Testing ten moments of two boson modes

The a are boson annihilation operators. Does any state have these means?
  (a) ⟨a₁³⟩ = −0.2, ⟨a₁²a₂⟩ = −0.1, ⟨a₁†a₁⟩ = 1.1, ⟨a₂†a₁⟩ = −0.35, ⟨a₂†a₂⟩ = 0.4, ⟨a₂†a₁³⟩ = 0.2, ⟨a₂†²a₁⟩ = −0.6, ⟨a₁†a₁a₂⟩ = −0.25, ⟨a₁†²a₁²⟩ = 0.8, ⟨a₁†a₂†a₁a₂⟩ = 0.05
  (b) ⟨a₁³⟩ = 0, ⟨a₁²a₂⟩ = 0, ⟨a₁†a₁⟩ = 1.05, ⟨a₂†a₁⟩ = −0.1, ⟨a₂†a₂⟩ = 0.6, ⟨a₂†a₁³⟩ = 0, ⟨a₂†²a₁⟩ = 0.1, ⟨a₁†a₁a₂⟩ = 0.1, ⟨a₁†²a₁²⟩ = 0.8, ⟨a₁†a₂†a₁a₂⟩ = 0.2
  (c) ⟨a₁³⟩ = 0.1, ⟨a₁²a₂⟩ = 0, ⟨a₁†a₁⟩ = 0.15, ⟨a₂†a₁⟩ = 0.15, ⟨a₂†a₂⟩ = 1.15, ⟨a₂†a₁³⟩ = −0.2, ⟨a₂†²a₁⟩ = −0.2, ⟨a₁†a₁a₂⟩ = 0.1, ⟨a₁†²a₁²⟩ = 0.2, ⟨a₁†a₂†a₁a₂⟩ = 0
  (d) ⟨a₁³⟩ = −0.2, ⟨a₁²a₂⟩ = −0.4, ⟨a₁†a₁⟩ = 1.1, ⟨a₂†a₁⟩ = −0.9, ⟨a₂†a₂⟩ = 1.1, ⟨a₂†a₁³⟩ = −0.6, ⟨a₂†²a₁⟩ = 0.2, ⟨a₁†a₁a₂⟩ = 0.7, ⟨a₁†²a₁²⟩ = 0.5, ⟨a₁†a₂†a₁a₂⟩ = 0.5

(a) For A = x₁·a₁ + x₂·a₂ + x₃·a₁†² + x₄·a₂†a₁ with real x, every state has ⟨A†A⟩ = xᵀMx ≥ 0. Here Mᵢⱼ is the real part of ⟨Oᵢ†Oⱼ⟩, for the operators O in A. The given means are real, so the adjoint of each operator has the same mean:
  M₁₁ = ⟨a₁†a₁⟩; M₁₂ = ⟨a₂†a₁⟩; M₁₃ = ⟨a₁³⟩; M₁₄ = ⟨a₁†a₁a₂⟩
  M₂₂ = ⟨a₂†a₂⟩; M₂₃ = ⟨a₁²a₂⟩; M₂₄ = ⟨a₂†²a₁⟩
  M₃₃ = 2 + 4⟨a₁†a₁⟩ + ⟨a₁†²a₁²⟩; M₃₄ = ⟨a₂†a₁³⟩
  M₄₄ = ⟨a₁†a₁⟩ + ⟨a₁†a₂†a₁a₂⟩
With the given numbers, M = [[1.1, −0.35, −0.2, −0.25], [−0.35, 0.4, −0.1, −0.6], [−0.2, −0.1, 7.2, 0.2], [−0.25, −0.6, 0.2, 1.15]]. No principal 2 × 2 minor is negative. Completing squares,
  20xᵀMx = (1/8)(−7x₁ + 8x₂ − 2x₃ − 12x₄)² + (1/20)(−31x₁ + 2x₃ + 10x₄)² + (1/57320)(−53x₁ + 2866x₃)² − (46177/1433)x₁².

The squared forms are independent, so a negative coefficient makes xᵀMx negative for some x, and no state has these means. For example, A = a₁ + 2a₂ + a₂†a₁ demands 4⟨a₂†a₁⟩ + 2⟨a₁†a₁⟩ + 4⟨a₂†a₂⟩ + 4⟨a₂†²a₁⟩ + 2⟨a₁†a₁a₂⟩ + ⟨a₁†a₂†a₁a₂⟩ ≥ 0, but 4·(−0.35) + 2·1.1 + 4·0.4 + 4·(−0.6) + 2·(−0.25) + 0.05 = −0.45.

(b) With the given numbers, M = [[1.05, −0.1, 0, 0.1], [−0.1, 0.6, 0, 0.1], [0, 0, 7, 0], [0.1, 0.1, 0, 1.25]]. Completing squares,
  20xᵀMx = 140x₃² + (1/3)(−x₁ + 6x₂ + x₄)² + (1/186)(62x₁ + 7x₄)² + (1513/62)x₄².

No square has a negative coefficient, which proves nothing by itself. But the means are those of (1 + a₁† + 2a₂† + 2a₁†a₂† − 2a₁†² + a₂†²)|0⟩, of squared norm 20.

(c) With the given numbers, M = [[0.15, 0.15, 0.1, 0.1], [0.15, 1.15, 0, −0.2], [0.1, 0, 2.8, −0.2], [0.1, −0.2, −0.2, 0.15]]. Completing squares,
  20xᵀMx = (1/23)(3x₁ + 23x₂ − 4x₄)² + (1/14)(x₁ + 28x₃ − 2x₄)² + (13/4025)(33x₁ + 25x₄)² − (49/50)x₁².

No state has these means: A = 3a₁ − a₂ − 3a₂†a₁ demands −6⟨a₂†a₁⟩ + 18⟨a₁†a₁⟩ + ⟨a₂†a₂⟩ + 6⟨a₂†²a₁⟩ − 18⟨a₁†a₁a₂⟩ + 9⟨a₁†a₂†a₁a₂⟩ ≥ 0, but −6·0.15 + 18·0.15 + 1.15 + 6·(−0.2) − 18·0.1 = −0.05.

(d) With the given numbers, M = [[1.1, −0.9, −0.2, 0.7], [−0.9, 1.1, −0.4, 0.2], [−0.2, −0.4, 6.9, −0.6], [0.7, 0.2, −0.6, 1.6]]. Completing squares,
  10xᵀMx = (1/11)(11x₁ − 9x₂ − 2x₃ + 7x₄)² + (1/440)(40x₂ − 62x₃ + 85x₄)² + (1/23960)(1198x₃ + 145x₄)² − (13783/2396)x₄².

No state has these means: A = 2a₁ + 2a₂ − a₂†a₁ demands 8⟨a₂†a₁⟩ + 5⟨a₁†a₁⟩ + 4⟨a₂†a₂⟩ − 4⟨a₂†²a₁⟩ − 4⟨a₁†a₁a₂⟩ + ⟨a₁†a₂†a₁a₂⟩ ≥ 0, but 8·(−0.9) + 5·1.1 + 4·1.1 − 4·0.2 − 4·0.7 + 0.5 = −0.4.